The dipole moment μ_y of 5-fluorouracil from density matrices under an energy cap

5-Fluorouracil, C₄H₃FN₂O₂, has the SMILES O=c1[nH]cc(F)c(=O)[nH]1, whose order numbers its heavy atoms. It is held planar, with these (y, z) in Å: O1 (0.61, −2.61), C2 (0.32, −1.43), N3 (−0.99, −0.96), C4 (−1.33, 0.38), C5 (−0.37, 1.33), F6 (−0.69, 2.64), C7 (1.05, 0.99), O8 (1.98, 1.78), N9 (1.26, −0.40). Hydrogens lie on the outer bisectors, with N–H = 1.01 Å and C–H = 1.09 Å. Ĥ is the Coulomb Hamiltonian of 10 of its 12 valence π electrons (56 electrons in all are frozen) in 8 orbitals: π₂² π₃² π₄² π₅² π₆² of Hartree–Fock (RHF) in cc-pVDZ, and the 3 virtual π combinations closest to the STO-3G space. Its rounded integrals define a finite-basis problem, not the continuum one. Energies are in mEh, with totals counted from E(RHF) = −511.342 Eh. The Fock levels are π₂ −665 (25% on C2), π₃ −576 (32% on O8), π₄ −526 (26% each on N3 and O1), π₅ −441 (47% on N9), π₆ −367 (36% on C5), π₇ 163 (38% on C4), π₈ 233 (47% on C2) and π₉ 373 (27% on C7). Percentages are uncertified weights of orbitals on atoms and, below, of vectors in excitations i → a of the RHF determinant (only the largest are listed).

ψ is the lowest of 1176 ¹A′ states (in Cs), and A is the dipole moment μ_y, Σqy over all charges q, about the centre of nuclear charge (in D). Operators are projected on these states. Enclose ⟨A⟩ in ψ by semidefinite programs over the 1108 elements of the one- and two-electron density matrices, given the electron number N, the spin S and an upper bound U on the energy. Bounds are rounded outwards. Widths are taken from the printed bounds; other table entries, intermediate steps and diagnostics use unrounded values.

The one-electron matrix of A has the rounded eigenvalues −8.37, −5, −3.9, −1.96, −0.56, 2.98, 5.65, 7.17, and the frozen electrons add 2.92. Filling the unrounded ones from either end with 5 pairs gives A₋ = −36.7 ≤ A ≤ A₊ = 29.5. Shell by shell, RHF gives 2.922 (frozen electrons) + 2×0.176 (π₂) − 2×3.637 (π₃) + 2×2.167 (π₄) − 2×5.239 (π₅) + 2×2.961 (π₆) ≈ −4.22. Every state has ⟨O†O⟩ ≥ 0 for O ~ aa (D), a†a† (Q) and a†a (G), and ⟨O†O + OO†⟩ ≥ 0 for aaa (T1). For O ~ a†a that keep its spin and spatial symmetry, the eigenstate ψ also obeys 28 Brillouin equations ⟨[Ĥ, O]⟩ = 0 (B) and, being the lowest, stability, ⟨[O†, [Ĥ, O]]⟩ ≥ 0 (St). So ⟨A⟩ lies between the extremes of A over all density matrices that pass these tests and have ⟨Ĥ⟩ ≤ U; no gap is needed. With U = −62.73, from full CI, verified dual solutions give these intervals, whose widths are in units of 0.615, the distance from RHF's −4.221 to the uncertified true −3.606:
conditions | largest block | seconds | energy ≥ | ⟨A⟩ | width
D and occupations ≤ 2 | 36 | 1.3 | −3643 | [−36.7, 29.5] | 110
DQ | 36 | 1.4 | −194 | [−9.8, 4.6] | 23
DQG | 64 | 3.1 | −69.6 | [−5.1, −2.3] | 4.6
DQG + B | 64 | 3.1 | −69.6 | [−4.3, −3.0] | 2.1
DQG + T1 | 168 | 8.4 | −65.6 | [−4.5, −2.7] | 2.9
DQG + T1 + B | 168 | 11 | −65.6 | [−3.95, −3.28] | 1.1

B removes 54% of the DQG width. It cannot raise the energy bound, since the relaxed set is closed under orbital rotations. T1 takes the distance from that bound to U from 6.87 to 2.87, for which a square-root law predicts a width of 2.8×√(2.87/6.87) ≈ 1.8; it is 1.8. Keeping occupations between 0 and 2, DQG + B gives [−4.5, −3.0] without D, [−5.3, −2.3] without Q and [−8.4, 3.3] without G.

On states of this N and S, with the squares O†O sorted by O's spin, the DQG certificates read, with rounded multipliers, A + 5.1 ⪰ 0.105(U − Ĥ) + squares, whose mean in ψ includes 48% from singlet G, 19% from triplet G and 18% from singlet Q; and −2.3 − A ⪰ 0.0954(U − Ĥ) + squares, whose mean in ψ includes 53% from singlet G, 18% from singlet Q and 16% from triplet G. DQG's extreme one-electron density matrices (uncertified) differ most in:
element | of A | at the minimum | in ψ | at the maximum
π₆–π₇ | 2.74 | −0.093 | 0.037 | 0.122
π₆–π₈ | 1.44 | −0.066 | 0.012 | 0.063
π₃–π₇ | 1.24 | 0.016 | 0.035 | 0.090
π₄–π₈ | 1.33 | −0.006 | 0.021 | 0.066
The minimum has |⟨[Ĥ, O]⟩| = 110 for the rotation of π₆ into π₇, and a violated doublet T1 condition, led by a(π₆) a(π₆) a(π₉). The maximum has |⟨[Ĥ, O]⟩| = 100 for the rotation of π₆ into π₇, and a violated doublet T1 condition, led by a(π₆) a(π₆) a(π₉).

Looser caps give these intervals, beside the extremes over genuine states under the same cap:
cap U | all ¹A′ states (uncertified) | DQG | DQG + B | DQG + B + St
none | – | [−36.7, 29.5] | [−35.0, 28.6] | [−18.6, 12.3]
0 (RHF) | [−8.0, 0.2] | [−8.4, 0.6] | [−5.9, −1.5] | [−5.9, −1.5]
−59.8 (CISD) | [−4.5, −2.8] | [−5.4, −2.0] | [−4.4, −2.9] | [−4.4, −2.9]
−62.73 (full CI) | [−3.645, −3.568] | [−5.1, −2.3] | [−4.3, −3.0] | [−4.3, −3.0]

Under the RHF cap, DQG + B gives a narrower interval than perfect knowledge of which density matrices belong to states would. With no cap, B and St leave 47% of DQG's interval, and B alone 96%. The RHF value, −4.221, is first excluded by DQG + T1 + B, and that proves that correlation in this space raises ⟨A⟩ by 0.27 to 0.95 D. ⟨A⟩ is negative, as DQG is the first to prove.